Two equal rooms joined by three doors

The hard box 0 < x < 16, 0 < y < 10 has a thin hard wall at x = 8, open for 0 < y < 2, 5 < y < 7 and 8 < y < 9. Bound the lowest levels of the continuum −∇².

Bounds, including those on the lowest level's shift, are rounded outwards (lower ones down, upper ones up). Gaps and the shift come from the printed numbers.

Without the wall, the first levels are 89π²/6400 = 0.1372 and 41π²/1600 = 0.252909. With the doors shut, the first is 41π²/1600 = 0.252909. At energy E, the mode sin qy with q = mπ/10 has κ = √(q² − E), and with unit value at the wall and zero at both ends, its slope drops there by D = 2κ coth 8κ.

Weinstein's method lowers the levels by relaxing ψ = 0 on the wall to the single condition ∫gψ dy = 0. Take g = 4 on (2, 2.25), 3 on (2.25, 4.75), 12 on (4.75, 5), 10 on (7, 7.25), 4 on (7.25, 7.75), 5 on (7.75, 8), 3 on (9, 9.25) and 1 on (9.25, 10), so that G = ∫g sin qy dy = [4 cos(2q) − cos(9q/4) + 9 cos(19q/4) − 12 cos(5q) + 10 cos(7q) − 6 cos(29q/4) + cos(31q/4) − 5 cos(8q) + 3 cos(9q) − 2 cos(37q/4) − cos(10q)]/q. At E = 0.237:

m | κ | D | G | G²/D ≤
1 | 0.37189i | −4.427 | 14.569 | −47.94
2 | 0.3972 | 0.7972 | 0.470 | 0.28
3 | 0.8070 | 1.614 | 1.395 | 1.21
4 | 1.1585 | 2.317 | −4.985 | 10.73
5 | 1.4935 | 2.987 | −2.699 | 2.44
6 | 1.821 | 3.642 | 4.200 | 4.85
7 | 2.1446 | 4.289 | −4.102 | 3.93
8 | 2.4657 | 4.931 | −3.820 | 2.96
9 | 2.785 | 5.570 | 7.176 | 9.25
10 | 3.1036 | 6.207 | −1.180 | 0.23

The later terms add at most 9.67, for a total of at most −2.39. A negative total means that the constraint removes the one level below E, so λ₁ ≥ 0.237. From above, let ψ solve −∇²ψ = Eψ in each room. Across the doors it is piecewise linear, with 0 at the ends and 2 at 1, 2 at 1.5, 6 at 5.5, 6 at 6, 5 at 6.5 and 2 at 8.5. Its transform is F = [2 sin(q) + 4 sin(3q/2) − 4 sin(2q) − 12 sin(5q) + 12 sin(11q/2) + 2 sin(6q) + 8 sin(13q/2) − 10 sin(7q) − 4 sin(8q) + 8 sin(17q/2) − 4 sin(9q)]/q². At E = 0.242:

m | κ | D | F | F²D ≤
1 | 0.378555i | −6.6625 | 9.3198 | −578.6
2 | 0.3909 | 0.7848 | −3.938 | 12.2
3 | 0.8039 | 1.608 | −1.783 | 5.2
4 | 1.1563 | 2.313 | 7.972 | 147.0
5 | 1.492 | 2.984 | 2.964 | 26.3
6 | 1.8196 | 3.639 | −4.360 | 69.2
7 | 2.1434 | 4.287 | 3.443 | 50.9
8 | 2.4647 | 4.929 | 3.685 | 67.0
9 | 2.7843 | 5.569 | −3.797 | 80.3
11 | 3.4206 | 6.841 | 0.457 | 1.5

The modes that the table skips have F = 0. The later terms add at most 77.6, for a total of at most −41.4. This has the sign of ∫|∇ψ|² − Eψ², so λ₁ ≤ 0.242. With several functions of each kind the sums become matrices, whose negative eigenvalues count the levels. The first row below starts afresh, with a constant g on each piece of wall and a single hat function in each door, and later rows subdivide these, most finely near the wall's tips. Levels that the first row already fixes to within 0.05% are left out.

functions g, ψ | λ₁ | λ₃ | λ₅ | λ₁'s gap/shift | time
3, 3 | 0.2339 to 0.2432 | 0.518 to 0.541 | 0.634 to 0.674 | 68% | 0.1 s
13, 11 | 0.2382 to 0.2401 | 0.5348 to 0.5372 | 0.6538 to 0.6611 | 14% | 0.1 s
26, 22 | 0.23891 to 0.23939 | 0.5356 to 0.5363 | 0.6563 to 0.6583 | 3.5% | 0.2 s
55, 49 | 0.239117 to 0.239160 | 0.5359 to 0.5360 | 0.6572 to 0.6574 | 0.31% | 0.5 s

The shift of λ₁ from the shut room is 0.01374 to 0.01380, and the table divides by the first. This shift is also the splitting from the lowest odd state, since that ignores the doors.